An acceptor in a spherical valence band under uniaxial strain

The Luttinger parameters are γ₁ = 1 and γ₂ = γ₃ = 0.3. With spin-3/2 matrices J, in effective atomic units, H = 0.875p² − 0.3(p·J)² − 0.25J_z² − 1/r. Enclose E, the lowest level with F_z = L_z + J_z = 1/2 and odd parity, in the 3D continuum.

Bounds are rounded outwards (lower ones down, upper ones up). Gaps and percentages come from the printed numbers.

The bands' inverse masses are 0.4 and 1.6. At p = 0 the states J_z = 3/2, 1/2, −1/2, −3/2 have energies −0.5625, −0.0625, −0.0625 and −0.5625, so the lowest edge is E₀ = −0.5625. The kinetic energy is ½p·Gp for a 12×12 matrix G, whose symmetric choice has eigenvalues −0.2 (×4), 1.3 (×6) and 2.5 (×2). The momenta commute, so 0.6iε_abc J_c can be added to G_ab for free, which makes them 0.4 (×10) and 4 (×2).

The kinetic energy is at least 0.2p², and the sector's lowest Coulomb level has n = 2, so E ≥ −1/(2·0.4·2²) − 0.5625 ≥ −0.8750. From above, the trial function r e^(−λr) with nℓ, m, spin = 2p, −1, 3/2 has ⟨H⟩ = 0.56λ² − 0.5λ − 0.5625, and λ = 0.45 gives E ≤ −0.6741.

To prove E ≥ ε, show that H − ε has no negative eigenvalue. For a share t of the kinetic energy, write H − ε = [t(p² + λ²)/2 − 1/r] + W. The bracket is diagonal in the Sturmians, which are Coulomb functions with the common exponent λ and ⟨1/r⟩ = 1. Its entries are tλn − 1, with n = radial nodes + ℓ + 1, so only the first few are negative. W is a sum of squares ‖Xψ‖². Projecting each Xψ on a few Sturmians can only lower it, and leaves a finite matrix (Bazley–Fox).

Now every square is projected on n ≤ N + 1 and ℓ ≤ max ℓ + 1. The upper bound is Rayleigh–Ritz's on n ≤ N, with its own λ, and both are checked in interval arithmetic.
N | max ℓ | functions | λ | t | lower | upper | gap/binding | seconds, given λ
2 | 1 | 3 | 0.9 | 0.39 | −0.722 | −0.680 | 0.29 | 0.1
3 | 2 | 6 | 0.85 | 0.398 | −0.7140 | −0.688 | 0.18 | 0.09
4 | 3 | 13 | 0.85 | 0.398 | −0.7106 | −0.7051 | 0.037 | 0.09
6 | 5 | 31 | 0.85 | 0.398 | −0.70947 | −0.70882 | 0.0044 | 0.1
8 | 6 | 53 | 0.85 | 0.398 | −0.709326 | −0.70917 | 0.0011 | 0.1
11 | 7 | 102 | 0.85 | 0.398 | −0.709288 | −0.7092655 | 1.5e-4 | 0.1
15 | 8 | 162 | 0.85 | 0.398 | −0.7092780 | −0.7092734 | 3.1e-5 | 0.3
21 | 9 | 300 | 0.85 | 0.398 | −0.70927551 | −0.70927472 | 5.4e-6 | 0.7
29 | 11 | 524 | 0.85 | 0.398 | −0.70927498 | −0.70927481 | 1.2e-6 | 1
The binding energy obeys 0.14677481 ≤ E₀ − E ≤ 0.14677498, and relative gaps use its lower end. The earlier lower bound falls short of the best upper one by 113% (heaviest mass).

At N = 15 and ε = −0.7092780, W = ½p·(G − 0.398)p + diag(0.0030005, 0.5030005, 0.5030005, 0.0030005).

Keeping only the lowest angular momenta, at N = 15 and the same λ, with t searched afresh:
max ℓ | its weight in ψ at N = 29 (uncertified) | lower | upper
1 | 0.9319 | −0.7175 | −0.689
3 | 0.0662 | −0.70962 | −0.70852
5 | 0.0019 | −0.709287 | −0.709256

The best Ritz function's moments (uncertified), with the first trial's in brackets, are ⟨1/r⟩ ≈ 0.371 (0.225), ⟨r⟩ ≈ 3.68 (5.56), ⟨p²⟩ ≈ 0.628 (0.203), ⟨J_z⟩ ≈ 1.38 (1.50) and ⟨J_z²⟩ ≈ 2.10 (2.25).

Other levels, bounded the same way:
sector | level | lower | upper | level − E ≥ | ≤
F_z = 3/2, even | 1 | −1.26521 | −1.26513 | −0.55594 | −0.55585
F_z = 1/2, even | 1 | −0.90435 | −0.90407 | −0.19508 | −0.19479
F_z = 3/2, odd | 1 | −0.78367 | −0.78366 | −0.07440 | −0.07438

Varying the coefficient of J_z²:
coefficient of J_z² | E₀ | binding at least | at most
0 | 0 | 0.29001 | 0.29002
−0.125 | −9/32 | 0.18378 | 0.18380
−0.25 | −0.5625 | 0.14677 | 0.14678
−0.5 | −1.125 | 0.12934 | 0.12936
−1 | −2.25 | 0.12263 | 0.12264